Weighted clusters for a compass–Γ-type model on the stacked kagome lattice, K = (−1, −1, −1), Γ = 1

Spins 1/2 with Pauli matrices σ = (X, Y, Z) sit on the infinite stacked kagome lattice (identical layers directly above each other). Its 3D cell has three sites (A1 to A3), and A2(0,1,0) is A2 shifted by (0,1,0) cells. Each cell's nine bonds form three symmetry classes:
class 1, K₁ = −1: x-bonds A1–A2, A1–A3, A2–A3 (in a layer, making triangles)
class 2, K₂ = −1: y-bonds A1–A2(0,1,0), A1–A3(−1,1,0), A2–A3(−1,0,0) (in a layer, making triangles)
class 3, K₃ = −1: y-bonds A1–A1(0,0,1), A2–A2(0,0,1), A3–A3(0,0,1) (between layers, making chains)
H = Σ K σᵞᵢσᵞⱼ + Γ Σ (σᵅᵢσᵝⱼ + σᵝᵢσᵅⱼ) counts each bond once, with Γ = 1. Here γ is the bond's own axis, and α and β are the other two. Bound the ground-state energy per site, e.

Bounds are rounded outwards (lower ones down, upper ones up). Gaps and percentages come from the printed numbers.

Let k₁, k₂, k₃ be the means of ⟨σᵞσᵞ⟩ over each class and g₁, g₂, g₃ those of ⟨σᵅσᵝ + σᵝσᵅ⟩ over each class. Then e = −k₁ − k₂ − k₃ + g₁ + g₂ + g₃. One bond is diagonal in Bell states, with levels 1, 1, −3, 1. Term by term, e ≥ −3 × 3 = −9.0000.

Any state bounds e from above. These repeat a unit along the given cell vectors, perhaps with commuting or disjoint gates on top, so that interval arithmetic can evaluate them on the infinite lattice.
optimized unit | repeated by | e ≤
three unentangled spins | (1,0,0) (0,1,0) (0,0,1) | −3 + 10⁻⁶
three spins with 9 commuting gates exp(−iθSᶻSᶻ), one a bond, in local axes | (1,0,0) (0,1,0) (0,0,1) | −3.3647
one 15-site cluster | (1,0,0) (1,−2,1) (0,1,2) | −3.3572
one 15-site cluster joined by five 3-site gates | (1,0,0) (1,−2,1) (0,1,2) | −3.5347

For Anderson's cluster bound, spread one cell's total couplings, −3 for k₁, −3 for k₂, −3 for k₃, 3 for g₁, 3 for g₂ and 3 for g₃, over the matching terms in a cluster, to make an operator W. Averaged over its symmetry copies, ⟨W⟩ = 3e in the ground state, so e ≥ λ/3 for its lowest eigenvalue λ. The weights can be tuned, and other terms added with weights that cancel over equivalent places, since neither changes that average. These are four of 20 clusters tried with tuned weights, each the best trade-off of bound and simplicity in its size range, except II, picked as a weaker contrast:
I, A1 with its six neighbours and one further site: A1, A2, A3, A2(0,1,0), A3(−1,1,0), A1(0,0,1), A1(0,0,−1), A2(−1,1,0)
II, a class-2 bond with six of its nine neighbours: A1, A2(0,1,0), A2, A1(0,1,0), A1(0,0,1), A1(0,0,−1), A2(0,1,1), A2(0,1,−1)
III, A1 with its six neighbours and three further sites: A1, A2, A3, A2(0,1,0), A3(−1,1,0), A1(0,0,1), A1(0,0,−1), A2(−1,1,0), A2(0,0,1), A2(0,0,−1)
IV, a class-1 bond with its nine neighbours: A1, A2, A3, A3(−1,0,0), A3(−1,1,0), A1(0,−1,0), A2(0,1,0), A1(0,0,1), A1(0,0,−1), A2(0,0,1), A2(0,0,−1)

The table has certified lower bounds on e, with the number of free weights in brackets. The gap is from a row's best bound to the best trial state's energy, relative to that energy's magnitude, 3.5347.
cluster | sites | bonds by class | equal weights | tuned weights | added pair terms | gap | seconds
I | 8 | 4+3+2 | −4.5031 | −3.9797 (10) | −3.7540 (122) | 6.2% | 8
II | 8 | 2+3+4 | −5.4238 | −4.6694 (2) | −4.4398 (19) | 26% | 0.8
III | 10 | 6+3+4 | −4.3476 | −3.9355 (14) | not run | 11% | 3
IV | 11 | 5+6+4 | −4.2973 | −3.8749 (8) | not run | 9.6% | 3
On I, tuned weights close 54% of the gap from −4.5031 and added pair terms 23%.

Number the sites of IV from 1 to 11. Each row's terms share its weight evenly.
for | terms | equal weight | mean in a ground state of that W | tuned weight
k₁ | 1–2 | −0.6 | 0.283 | −1.6
k₁ | 1–3, 2–3 | −1.2 | 0.456 | −1.1
k₁ | 8–10, 9–11 | −1.2 | 0.686 | −0.3
k₂ | 1–5, 2–4 | −1 | 0.368 | −1.5
k₂ | 1–7, 2–6 | −1 | 0.368 | −1.4
k₂ | 4–6, 5–7 | −1 | 0.858 | −0.1
k₃ | 1–8, 1–9, 2–10, 2–11 | −3 | 0.456 | −3
g₁ | 1–2 | 0.6 | −0.444 | 1.2
g₁ | 1–3, 2–3 | 1.2 | −0.880 | 1.5
g₁ | 8–10, 9–11 | 1.2 | −1.337 | 0.3
g₂ | 1–5, 2–4 | 1 | −0.518 | 1.3
g₂ | 1–7, 2–6 | 1 | −0.518 | 1.4
g₂ | 4–6, 5–7 | 1 | −1.655 | 0.3
g₃ | 1–8, 1–9, 2–10, 2–11 | 3 | −0.923 | 3
Equal weights let g₂ be −1.655 on 4–6 but −0.518 on the equivalent 1–5. Tuning gives these two terms the weights 0.15 and 0.65, and both means become −0.850 in a mixture of the tuned W's lowest states. With these rounded weights, interval Cholesky factorization proves W ≥ −11.6261, so e ≥ −3.8754. The table's −3.8749 comes from a separate certificate, with the weights tuned to seven decimals.

The best lower bound is the table's entry for I with added pair terms, whose certificate isn't printed. So −3.7540 ≤ e ≤ −3.5347, which is 0.5347 to 0.7540 below the unentangled state's −3. Diagonalizing 12 sites with periods (1,0,1) (1,−1,−1) (0,1,−2) gives an uncertified −3.5765.
uncertified mean | optimum of cluster I | best trial state | difference × coefficient in e
k₁ | 0.4038 | 0.4064 | −0.0026
k₂ | 0.4679 | 0.4190 | 0.0489
k₃ | 0.4543 | 0.3788 | 0.0755
g₁ | −0.7585 | −0.7822 | −0.0237
g₂ | −0.8131 | −0.7964 | 0.0167
g₃ | −0.8564 | −0.7520 | 0.1044
The last column adds up to 0.2192, which differs from cluster I's gap of 0.2193 owing to rounding.

Retuning cluster I, without added terms, at other values of Γ gives these bounds, beside some of its uncertified means:
Γ | e ≥ | g₁ | g₂ | g₃
0.25 | −2.4293 | −0.95 | −0.31 | −0.28
0.5 | −2.8649 | −0.90 | −0.52 | −0.51
0.75 | −3.3856 | −0.86 | −0.67 | −0.70
1.25 | −4.6631 | −0.84 | −0.94 | −1.08
1.5 | −5.3911 | −0.85 | −0.97 | −1.13
2 | −6.8836 | −0.87 | −0.98 | −1.16
Used as a trial state at another Γ, the original ground state has energy e + (g₁ + g₂ + g₃)(Γ − 1), which can't be below that row's bound. Since e ≤ −3.5347, Γ = 2 gives g₁ + g₂ + g₃ ≥ (−6.8836 + 3.5347)/1 ≥ −3.349 and Γ = 0.25 gives g₁ + g₂ + g₃ ≤ (−2.4293 + 3.5347)/(−0.75) ≤ −1.473.